Quantum Max Cut on a graph with 13 vertices and 18 edges

On 13 qubits, hᵢⱼ = (1 − SWAPᵢⱼ)/2 projects on a singlet. Bound the top eigenvalue λ of Σ hᵢⱼ over the 18 edges 1–2, 1–7, 2–3, 2–13, 3–4, 4–5, 4–10, 5–6, 6–7, 6–9, 6–10, 7–8, 8–9, 9–10, 9–12, 10–11, 11–12, 12–13.

Bounds are rounded outwards (lower ones down, upper ones up). Percentages come from the printed bounds, and the share of λ that the matching achieves is rounded down.

Any state's score bounds λ from below. A maximum cut, {1,3,5,6,8,10,12,13} | {2,4,7,9,11}, misses 5–6, 6–10, 12–13, and scores 15/2 as a product state. Singlets on the matching 2–13, 3–4, 5–6, 7–8, 9–12, 10–11 leave 1/4 on the other edges, and score 6 + 12/4 = 9.

From above, a star of d edges has Σh ≤ (d+1)/2, so the positive parts of 2⟨h⟩ − 1 form a fractional matching. Its dual, yᵢ + yⱼ ≥ 1 with y = 1/2 on every vertex, gives λ ≤ (18 + 6.5)/2 = 12.25.

Squares of Hermitian operators are nonnegative, and expand by h² = h and {hᵢⱼ, hᵢₖ} = (hᵢⱼ + hᵢₖ − hⱼₖ)/2. Images are under the 3 symmetries generated by (1 3 13)(4 12 7)(5 11 8)(6 10 9).
  (2 − (h₁,₂ + h₂,₃ + h₂,₁₃))² = 4 − 2(h₁,₂ + h₂,₃ + h₂,₁₃) − 0.5(h₁,₃ + h₁,₁₃ + h₃,₁₃), weight 44
  (4 − 2h₄,₅ − 3h₅,₆)² = 16 − 9h₄,₅ − 12h₅,₆ − 3h₄,₆, weight 2, 3 images
  (6 − 4h₁,₇ − 2h₆,₇ − 3h₇,₈)² = 36 − 22h₁,₇ − 13h₆,₇ − 18h₇,₈ − 4h₁,₆ − 6h₁,₈ − 3h₆,₈, weight 4, 3 images
  (3 − (h₄,₁₀ + h₆,₁₀ + h₉,₁₀) − 2h₁₀,₁₁)² = 9 − 3(h₄,₁₀ + h₆,₁₀ + h₉,₁₀) − 5h₁₀,₁₁ − 0.5(h₄,₆ + h₄,₉ + h₆,₉) − (h₄,₁₁ + h₆,₁₁ + h₉,₁₁), weight 10, 3 images
  (5 − h₄,₁₀ − 2(h₆,₁₀ + h₉,₁₀) − 3h₁₀,₁₁)² = 25 − 5.5h₄,₁₀ − 10(h₆,₁₀ + h₉,₁₀) − 13.5h₁₀,₁₁ − (h₄,₆ + h₄,₉) − 1.5h₄,₁₁ − 2h₆,₉ − 3(h₆,₁₁ + h₉,₁₁), weight 1, 3 images
The weighted sum is ≥ 0, with constant 44×4 + 3×2×16 + 3×4×36 + 3×10×9 + 3×25 = 1049. Dropping non-edges, each coefficient of −h should reach 88:
  1–2, 2–3, 2–13: 44×2 = 88
  1–7, 3–4, 12–13: 4×22 = 88
  4–5, 7–8, 11–12: 2×9 + 4×18 = 90
  4–10, 6–7, 9–12: 4×13 + 10×3 + 5.5 = 87.5, short by 0.5 each
  5–6, 8–9, 10–11: 2×12 + 10×5 + 13.5 = 87.5, short by 0.5 each
  6–9, 6–10, 9–10: 10×0.5 + 2×10×3 + 2 + 2×10 = 87, short by 1 each
Since h ≤ 1, λ ≤ (1049 + 6)/88 < 11.9887.

Diagonalization certifies 10.6146 ≤ λ ≤ 10.6147. Measured from the lower end, the stars are 15% off and these squares 13%. At level k of a hierarchy, a semidefinite program finds the best sum of squares of degree-k polynomials in Paulis or swaps:
  Pauli level 1 (26 moments): λ ≤ 15.4884, 46% off
  swap level 1 (741 moments, 0.3 s): λ ≤ 11.2347, 5.8% off
  Pauli level 2 (741 moments, 1 s): λ ≤ 10.9501, 3.2% off
  swap level 1 plus products of two edges (2706 moments, 12 s): λ ≤ 10.7322, 1.1% off

Uncertified ⟨h⟩ at swap level 1 (in brackets, one of several top eigenstates, symmetrized), for one edge of each symmetry class: 0.64 (0.61) on 1–2, 0.70 (0.61) on 1–7, 0.64 (0.65) on 4–5, 0.56 (0.54) on 4–10, 0.75 (0.69) on 5–6, 0.45 (0.43) on 6–9. The relaxation puts 24.114 on the 78 pairs within {1…13}, where a total spin ≥ 1/2 allows (13 − 1)(13 + 3)/8 = 24. That constraint alone gives 11.2296, closing 1% of the gap.

Total spin 13/2 scores 0. For each lower total spin S, the top eigenvalue, and its bound from swap level 1 with ⟨hS²⟩ = S(S+1)⟨h⟩ imposed:
  S = 11/2, irrep [12,1], dimension 13 − 1 = 12: x/2 ≈ 2.918, where x⁴ − 12x³ + 47x² − 70x + 33 = 0; bound 2.979
  S = 9/2, irrep [11,2], dimension 78 − 13 = 65: 5.270; bound 5.650
  S = 7/2, irrep [10,3], dimension 286 − 78 = 208: 7.303; bound 7.946
  S = 5/2, irrep [9,4], dimension 715 − 286 = 429: 9.113; bound 9.656
  S = 3/2, irrep [8,5], dimension 1287 − 715 = 572: 10.226; bound 10.755
  S = 1/2, irrep [7,6], dimension 1716 − 1287 = 429: 10.615; bound 11.223
Only S = 1/2 and 3/2 have bounds reaching λ.

By the printed squares alone, the matching achieves 9/11.9887 ≥ 75.0% of λ. With an integral matching the star formula would read (18 + 6)/2 = 12, and the squares prove that too.